A donor with 37 nuclei, in a field

An electron spin 1/2 has H = 200 Sᶻ + Σ A S·I (model values, MHz) with 1 × ⁷⁵As (I = 3/2, A = 24), 12 × ²⁹Si (I = 1/2, A = 20), 12 × ²⁹Si (I = 1/2, A = 6) and 12 × ²⁹Si (I = 1/2, A = 3). Bound the lowest energy E at M = Sᶻ + Σ Iᶻ = −8, 0 and 6.

Bounds are rounded outwards (lower ones down, upper ones up), and the pieces' minima and the coefficients in Hψ/ψ are rounded down. Gains and percentages come from the printed bounds.

A star of bonds has no sign problem, so by Perron–Frobenius each group's total spin K is maximal in the lowest state, K = (3/2, 6, 6, 6). Give each a piece A S·K + βSᶻ − μm, with m = Sᶻ + Kᶻ. These sum to H − μM if Σβ = 200 + 3μ, and then E ≥ μM + the sum of their minima. Their lower Breit–Rabi levels are −A/4 − μm − ½√(A²(K+½)² + 2Aβm + β²), or AK/2 ± β/2 − μm in the stretched states m = ±(K+½). With μ = 0, β = (88, 77, 23, 12) gives E ≥ −65.733 − 104.711 − 31.367 − 15.918 = −217.729 at every M.

Barta's bound is E ≥ min Hψ/ψ for any ψ > 0, with the off-diagonal elements made negative. View a group as 2K qubits with n up, and take ψ = Π zⁿ. To the diagonal energy, flip-flops add −Σ|A|z(2K − n)/2 with the electron up, and −Σ|A|n/(2z) with it down.

M = −8. The basis state Sᶻ = −1/2, Kᶻ = (3/2, 3, −6, −6) gives E ≤ −(200 + 24×3/2 + 20×3 − 6×6 − 3×6)/2 = −121. With μ = −5 the minima are:
  A = 24, β = 25, at m = 1: −6 + 5 − ½√(48² + 1200 + 25²) ≥ −33.129
  A = 20, β = 87, at m = 3/2: −5 + 7.5 − ½√(130² + 5220 + 87²) ≥ −83.653
  A = 6, β = 52, at m = −11/2: −1.5 − 27.5 − ½√(39² − 3432 + 52²) ≥ −43.081
  A = 3, β = 21, at m = −13/2 (stretched): 9 − 10.5 − 32.5 ≥ −34.000
So E ≥ −33.129 − 83.653 − 43.081 − 34.000 + 40 = −153.863. With z = (1.6, 1.3, 0.21, 0.094), Hψ/ψ is at least:
  electron up, Σn = 11: −227.852 + 31.2n₁ + 23n₂ + 3.63n₃ + 1.641n₄, least at (0, 0, 0, 11): −209.801
  electron down, Σn = 12: 5 − 19.5n₁ − 17.693n₂ − 17.286n₃ − 17.458n₄, least at (3, 9, 0, 0): −212.737
So E ≥ −212.737 by Barta. Diagonalizing 534 states certifies [−143.7119, −143.7118], with ⟨Kᶻ⟩ ≈ (0.82, 2.65, −5.21, −5.87).

M = 0. The basis state Sᶻ = −1/2, Kᶻ = (3/2, 6, −1, −6) gives E ≤ −(200 + 24×3/2 + 20×6 − 6×1 − 3×6)/2 = −166. With μ = −3 the minima are:
  A = 24, β = 40, at m = 1: −6 + 3 − ½√(48² + 1920 + 40²) ≥ −41.158
  A = 20, β = 52, at m = 11/2: −5 + 16.5 − ½√(130² + 11440 + 52²) ≥ −76.597
  A = 6, β = 67, at m = −3/2: −1.5 − 4.5 − ½√(39² − 1206 + 67²) ≥ −40.656
  A = 3, β = 32, at m = −11/2: −0.75 − 16.5 − ½√(19.5² − 1056 + 32²) ≥ −26.581
So E ≥ −41.158 − 76.597 − 40.656 − 26.581 = −184.992. With z = (1.7, 1.7, 1.7, 1), Hψ/ψ is at least:
  electron up, Σn = 19: −349.4 + 32.4n₁ + 27n₂ + 8.1n₃ + 3n₄, least at (0, 0, 7, 12): −256.7
  electron down, Σn = 20: 5 − 19.059n₁ − 15.883n₂ − 4.765n₃ − 3n₄, least at (3, 12, 5, 0): −266.598
So E ≥ −266.598 by Barta. Diagonalizing 1004 states certifies [−174.37, −174.36], with ⟨Kᶻ⟩ ≈ (1.36, 5.38, −0.58, −5.70).

M = 6. The basis state Sᶻ = −1/2, Kᶻ = (3/2, 6, 5, −6) gives E ≤ −(200 + 24×3/2 + 20×6 + 6×5 − 3×6)/2 = −184. With μ = −2 the minima are:
  A = 24, β = 64, at m = 1: −6 + 2 − ½√(48² + 3072 + 64²) ≥ −52.663
  A = 20, β = 35, at m = 11/2: −5 + 11 − ½√(130² + 7700 + 35²) ≥ −74.351
  A = 6, β = 52, at m = 5/2: −1.5 + 5 − ½√(39² + 1560 + 52²) ≥ −34.530
  A = 3, β = 43, at m = −9/2: −0.75 − 9 − ½√(19.5² − 1161 + 43²) ≥ −26.093
So E ≥ −52.663 − 74.351 − 34.530 − 26.093 − 12 = −199.637. With z = (2.1, 2.2, 9.7, 1), Hψ/ψ is at least:
  electron up, Σn = 25: −711.8 + 37.2n₁ + 32n₂ + 32.1n₃ + 3n₄, least at (0, 12, 1, 12): −259.7
  electron down, Σn = 26: 5 − 17.715n₁ − 14.546n₂ − 3.31n₃ − 3n₄, least at (3, 12, 11, 0): −259.107
So E ≥ −259.7 by Barta. Diagonalizing 719 states certifies [−189.633, −189.632], with ⟨Kᶻ⟩ ≈ (1.47, 5.86, 4.88, −5.72).

Each bound's distance from the upper end of E's enclosure, relative to that end's gain below the basis state. The last two bounds optimize a log ψ that is quadratic in the n's:
M | gain | pieces | Barta | quadratic, lower | quadratic, upper
−8 | 22.7118 | 45% | 304% | −144.40 (3.0%) | −143.7025 (0.041%)
0 | 8.36 | 127% | 1103% | −180.43 (73%) | −174.20 (1.9%)
6 | 5.632 | 178% | 1244% | −194.83 (92%) | −189.572 (1.1%)